Weighted clusters for the spin-1/2 XXZ model on the triangular kagome lattice with centred dodecagons, J = (−1, −0.3, −0.8, −0.4), Δ = −1.5

Spins 1/2 sit on the infinite triangular kagome lattice with centred dodecagons. Its 2D cell has ten sites (A, B1 to B3, C1 to C6), and C4(−1,1) is C4 shifted by (−1,1) cells. Each cell's 30 bonds form four symmetry classes:
class 1, J₁ = −1: B1–C1, B1–C2, B1–C3, B1–C4, B2–C1, B2–C4(−1,1), B2–C5, B2–C6(−1,1), B3–C2(0,−1), B3–C3, B3–C5(0,−1), B3–C6 (making a connected net)
class 2, J₂ = −0.3: C1–C2, C1–C5, C2–C5, C3–C4, C3–C6, C4–C6 (making triangles)
class 3, J₃ = −0.8: A–B1, A–B1(−1,0), A–B2, A–B2(0,−1), A–B3, A–B3(−1,1) (spokes, making a connected net)
class 4, J₄ = −0.4: A–C1, A–C2(−1,0), A–C3, A–C4(−1,0), A–C5(0,−1), A–C6(−1,1) (spokes, making six-arm stars)
H = Σ J (SˣᵢSˣⱼ + SʸᵢSʸⱼ + Δ SᶻᵢSᶻⱼ) counts each bond once, with Δ = −1.5 and ħ = 1. Bound the ground-state energy per site, e.

Bounds are rounded outwards (lower ones down, upper ones up). Unless stated otherwise, gaps and percentages come from the printed numbers.

Let t₁, t₂, t₃, t₄ be the means of ⟨SˣSˣ + SʸSʸ⟩ over each class and z₁, z₂, z₃, z₄ those of ⟨SᶻSᶻ⟩ over each class. Then e = −1.2 t₁ − 0.18 t₂ − 0.48 t₃ − 0.24 t₄ + 1.8 z₁ + 0.27 z₂ + 0.72 z₃ + 0.36 z₄. One bond splits by its total Sᶻ, with levels −0.875, 0.125, 0.375 in class 1; −0.2625, 0.0375, 0.1125 in class 2; −0.7, 0.1, 0.3 in class 3; −0.35, 0.05, 0.15 in class 4. Term by term, e ≥ −(6/5) × 0.875 − (3/5) × 0.2625 − (3/5) × 0.7 − (3/5) × 0.35 = −1.8375.

Any state bounds e from above. These repeat a unit along the given cell vectors, perhaps with commuting or disjoint gates on top, so that interval arithmetic can evaluate them on the infinite lattice.
optimized unit | repeated by | e ≤
ten unentangled spins | (1,0) (0,1) | −0.525 + 10⁻⁶
ten spins with 30 commuting gates exp(−iθSᶻSᶻ), one a bond, in local axes | (1,0) (0,1) | −0.6759
one 16-site and one 4-site cluster | (1,0) (1,−2) | −0.6382
one 16-site and one 4-site cluster joined by four 4-site gates | (1,0) (1,−2) | −0.6775

For Anderson's cluster bound, spread one cell's total couplings, −12 for t₁, −1.8 for t₂, −4.8 for t₃, −2.4 for t₄, 18 for z₁, 2.7 for z₂, 7.2 for z₃ and 3.6 for z₄, over the matching terms in a cluster, to make an operator W. Averaged over its symmetry copies, ⟨W⟩ = 10e in the ground state, so e ≥ λ/10 for its lowest eigenvalue λ. The weights can be tuned, and other terms added with weights that cancel over equivalent places, since neither changes that average. These are six of 50 clusters tried with tuned weights, each the best trade-off of bound and simplicity in its size range, except V, picked as a weaker contrast:
I, a class-3 bond with four of its 14 neighbours: A, B1, C1, C3, C2, C4
II, a triangle with five of its seven neighbours: B1, C1, C2, C5, A, A(1,0), C3, C4
III, a class-2 triangle with five of its six neighbours and two further sites: C1, C2, C5, B1, B2, B3(0,1), A, A(1,0), C3, C4
IV, C1 with its five neighbours and six further sites: C1, A, B1, B2, C2, C5, C3, C6(−1,1), C4, C4(−1,1), A(1,0), A(0,1)
V, a class-3 hexagon with six of its 30 neighbours: A, B1, A(1,0), B3(0,1), A(0,1), B2, C3, C4, C3(0,1), C6(0,1), C4(−1,1), C6(−1,1)
VI, C1 with its five neighbours and eight further sites: C1, A, C2, C5, B3(0,1), C4(−1,0), B1, B2, A(1,0), A(0,1), C3, C6(−1,1), C4, C4(−1,1)

The table has certified lower bounds on e, with the number of free weights in brackets. The gap is from a row's best bound to the best trial state's energy, relative to that energy's magnitude, 0.6775.
cluster | sites | bonds by class | equal weights | tuned weights | added pair terms | added four-site terms | gap | seconds
I | 6 | 4+2+1+2 | −0.8268 | −0.8225 (2) | −0.8167 (4) | −0.8167 (15) | 21% | 0.3
II | 8 | 4+4+2+4 | −0.7636 | −0.7563 (8) | −0.7467 (12) | −0.7449 (95) | 9.9% | 1
III | 10 | 8+4+4+4 | −0.8028 | −0.7423 (14) | −0.7377 (22) | not run | 8.9% | 1
IV | 12 | 8+5+4+7 | −0.7453 | −0.7311 (18) | −0.7245 (36) | not run | 6.9% | 3
V | 12 | 6+3+6+6 | −0.8737 | none free | none free | not run | 29% | 0.3
VI | 14 | 10+5+6+8 | −0.7532 | −0.7240 (24) | −0.7196 (54) | not run | 6.2% | 27
On VI, tuned weights close 39% of the gap from −0.7532 and added pair terms 5.8%. The 10 sites of III beat the 12 of V by 0.136.

Number the sites of II from 1 to 8. Each row's terms share its weight evenly.
for | terms | equal weight | mean in a ground state of that W | tuned weight
t₁ | 1–2, 1–3 | −6 | 0.275 | −6.678
t₁ | 1–7, 1–8 | −6 | 0.285 | −5.322
t₂ | 2–3 | −0.45 | 0.246 | 0.128
t₂ | 2–4, 3–4 | −0.9 | 0.313 | −3.294
t₂ | 7–8 | −0.45 | 0.277 | 1.366
t₃ | 1–5, 1–6 | −4.8 | 0.259 | −4.8
t₄ | 2–5, 3–6 | −1.2 | 0.299 | −2.095
t₄ | 5–7, 6–8 | −1.2 | 0.331 | −0.305
z₁ | 1–2, 1–3 | 9 | −0.068 | 9.593
z₁ | 1–7, 1–8 | 9 | −0.060 | 8.407
z₂ | 2–3 | 0.675 | −0.006 | 2.685
z₂ | 2–4, 3–4 | 1.35 | −0.094 | −2.068
z₂ | 7–8 | 0.675 | −0.043 | 2.083
z₃ | 1–5, 1–6 | 7.2 | −0.022 | 7.2
z₄ | 2–5, 3–6 | 1.8 | −0.070 | 2.069
z₄ | 5–7, 6–8 | 1.8 | −0.091 | 1.531
Equal weights let z₂ be −0.094 on 2–4 but −0.006 on the equivalent 2–3. Tuning gives these two terms the weights −1.0 and 2.7, and both means become −0.052 in a mixture of the tuned W's lowest states. For total Sᶻ = 0, 1, 2, 3, 4, W's lowest levels are −7.5621, −7.4004, −6.9036, −5.9093, 7.8750. With these rounded weights, interval Cholesky factorization proves W ≥ −7.5622, so e ≥ −0.7563.

That optimum still tells apart operators that the lattice makes equivalent. Added terms equalize the sets (a) and (b) in turn.
set | added terms | mean just before its turn | weight
(a) | Sᶻ₃Sᶻ₅, Sᶻ₂Sᶻ₆ | 0.003 | 2.55
(a) | Sᶻ₄Sᶻ₅, Sᶻ₄Sᶻ₆ | −0.038 | −1.84
(a) | Sᶻ₅Sᶻ₈, Sᶻ₆Sᶻ₇ | 0.001 | −0.71
(b) | SˣSˣ + SʸSʸ on 2–6, 3–5 | 0.241 | −0.64
(b) | SˣSˣ + SʸSʸ on 4–5, 4–6 | 0.254 | 1.52
(b) | SˣSˣ + SʸSʸ on 5–8, 6–7 | 0.241 | −0.88
The 16 earlier weights are now −5.29, −6.71, 2.06, −5.82, 1.96, −4.8, −0.78, −1.62, 12.07, 5.93, 5.65, −6.1, 3.15, 7.2, 4.02, −0.42. With this rounding, W ≥ −7.4705, so e ≥ −0.7471, a gain of 0.0092. With unrounded weights, the two steps bring 87% and 13% of the gain. The table's −0.7467 comes from a separate certificate, with the weights tuned to seven decimals.

The best lower bound is the table's entry for VI with added pair terms, whose certificate isn't printed. So −0.7196 ≤ e ≤ −0.6775, which is 0.1525 to 0.1946 below the unentangled state's −0.525.
uncertified mean | optimum of cluster VI | best trial state | difference × coefficient in e
t₁ | 0.2718 | 0.2718 | 0.0000
t₂ | 0.2605 | 0.2341 | 0.0048
t₃ | 0.2535 | 0.2173 | 0.0174
t₄ | 0.2693 | 0.2301 | 0.0094
z₁ | −0.0604 | −0.0704 | −0.0180
z₂ | −0.0354 | −0.0082 | 0.0073
z₃ | −0.0396 | −0.0255 | 0.0102
z₄ | −0.0371 | −0.0068 | 0.0109
The last column adds up to 0.0420, which differs from cluster VI's gap of 0.0421 owing to rounding.

Retuning cluster IV, without added terms, at other values of Δ gives these bounds, beside some of its uncertified means:
Δ | e ≥ | z₁ | z₂ | z₃ | z₄
−3 | −1.0037 | −0.24 | 0.24 | −0.23 | 0.24
−2.5 | −0.8590 | −0.22 | 0.22 | −0.22 | 0.22
−2 | −0.7873 | −0.06 | −0.04 | −0.04 | −0.05
−1 | −0.6790 | −0.05 | −0.04 | −0.04 | −0.04
−0.5 | −0.6315 | −0.05 | −0.03 | −0.03 | −0.04
0.5 | −0.5533 | −0.03 | −0.03 | −0.03 | −0.03
Used as a trial state at another Δ, the original ground state has energy e + (−1.2 z₁ − 0.18 z₂ − 0.48 z₃ − 0.24 z₄)(Δ + 1.5), which can't be below that row's bound. Since e ≤ −0.6775, Δ = 0.5 gives 1.2 z₁ + 0.18 z₂ + 0.48 z₃ + 0.24 z₄ ≤ (−0.5533 + 0.6775)/(−2) ≤ −0.062 and Δ = −2.5 gives 1.2 z₁ + 0.18 z₂ + 0.48 z₃ + 0.24 z₄ ≥ (−0.8590 + 0.6775)/1 ≥ −0.182.